Zero-point isotope shift between ⁶⁹Ga¹²⁷I and ⁷¹Ga¹²⁷I

The ¹Σ⁺ state of ⁶⁹Ga¹²⁷I, not rotating, is modelled in cm⁻¹ on the whole line by

H = −0.543477 d²/dx² + V, V = 22510y² − 300y³ + 2400y⁴ − 400y⁵, y = 1 − e⁻ˣ < 1.

Here x = 1.2(r − 2.587) for a bond length r in Å, and the reduced mass 44.6661 u gives the kinetic coefficient K = 0.543477. V was fitted to CCSD(T)/def2-TZVPP energies from 2.38 to 2.96 Å (rms error 0.6 cm⁻¹ about its unrounded minimum) and made to keep a single well outside that range; the rounded numbers define H.

For ⁷¹Ga¹²⁷I (reduced mass 45.4971 u) V is the same and K = 0.53355. With E(K) the lowest eigenvalue, bound Δ = E(0.543477) − E(0.53355), and the rms spread of r in ⁶⁹Ga¹²⁷I. All claims are about this model, not about experiment.

Bounds, including derived ones and any figure marked "at least", are rounded outwards (lower ones down, upper ones up). Percentages of Δ come from the printed bounds, and ⟨V⟩ is the printed upper bound less the kinetic energy.

Sturm's theorem gives V ≥ 22510(y − 1.4×10⁻⁵)² − 0.011, a Morse curve, so at each K used below

E(K) ≥ 0.999986√(22510K) − K/4 − 0.011.

This is 110.4574 for ⁶⁹Ga¹²⁷I and 109.4451 for ⁷¹Ga¹²⁷I. The state exp(−px − be⁻ˣ) has kinetic energy Kp/2. For ⁶⁹Ga¹²⁷I, p = 203.19 and b = 203.7 give 55.2145458 and ⟨V⟩ ≈ 55.2970092, so E ≤ 110.5115550, with energy variance 0.01655. For ⁷¹Ga¹²⁷I, p = 205.09 and b = 205.6 give 54.7128848 and ⟨V⟩ ≈ 54.7855917, so E ≤ 109.4984765, with energy variance 0.01640. From V ≥ 22500y², the next levels are at least 330.5 and 327.4. Temple's inequality subtracts 0.01655/219.99 and 0.01640/217.90, leaving the lower bounds 110.5114796 and 109.4984012.

Subtracting gives 0.95 ≤ Δ ≤ 1.07 with the Morse bound. But H is linear in K, so E(K) is concave, and the slope Δ/0.009927 lies between those of chords reaching a distance h further out on either side, to fictitious masses. Errors in E are then multiplied by 0.009927/h, while curvature costs more as h grows. With h = 0.02, the Morse formula gives E(0.563477) ≥ 112.4692 and E(0.51355) ≥ 107.3765, so

(112.4692 − 110.511555)/0.02 ≤ Δ/0.009927 ≤ (109.4984765 − 107.3765)/0.02, or 0.971 ≤ Δ ≤ 1.054.

The table repeats this with three grades of bound on E, each also calculated at the fictitious masses. The last multiplies the trial state by a sextic in y (5 ms per mass), which gives [110.5115330, 110.5115331] and [109.4984539, 109.4984540] for the two real ones.

Δ from | Morse | Temple | Temple, 7 functions
subtraction | [0.95, 1.07] | [1.01300, 1.01316] | [1.0130790, 1.0130792]
h = 0.3 | [0.89, 1.23] | [0.89, 1.23] | [0.89, 1.23]
h = 0.08 | [0.966, 1.066] | [0.973, 1.060] | [0.973, 1.060]
h = 0.02 | [0.971, 1.054] | [0.999, 1.028] | [0.999, 1.028]
h = 0.005 | [0.89, 1.13] | [1.005, 1.021] | [1.006, 1.021]
h = 0.001 | [0.4, 1.6] | [1.007, 1.020] | [1.007, 1.019]

With the Morse bound, chords at h = 0.02 narrow the width from 12% of Δ to 8.2%. With Temple's, subtraction (0.016% of Δ) beats the best chords (1.3%, at h = 0.001). With 7 functions, subtraction (2.0×10⁻⁵% of Δ) beats the best chords (1.2%, at h = 0.001). The table's best ends give 1.0130790 ≤ Δ ≤ 1.0130792 cm⁻¹. The harmonic rule √22510·(√0.543477 − √0.53355) = 1.014804 is too high by at least 0.0017; less the Morse term 0.009927/4 it is 1.012322, too low by at least 0.00075.

The slope dE/dK is ⟨−d²/dx²⟩. Chords to K = 0.543477 ± 0.0005, with 11 functions, put it between 101.56 and 101.608, so Heisenberg's inequality gives Var x ≥ 1/(4·101.608). In the other direction, the sum rule Σₙ(Eₙ − E₀)|x₀ₙ|² = 0.543477 gives Var x ≤ 0.543477/(E₁ − E₀). From V ≥ 22500y², E₂ ≥ 549, and Lehmann's method with 10 functions proves E₁ − E₀ ≥ 220.275. Dividing by the scale 1.2 Å⁻¹, the rms spread of r in ⁶⁹Ga¹²⁷I lies in [4.1335, 4.1393] pm. A grid solution has 4.1367 pm, with 0.25% of the sum rule beyond n = 1 (both uncertified). The harmonic value 4.13052 pm is too low by at least 0.0029 pm.

Gaps and ratios use the printed bounds unless stated. Intermediate decimals and uncertified values are each rounded from full precision.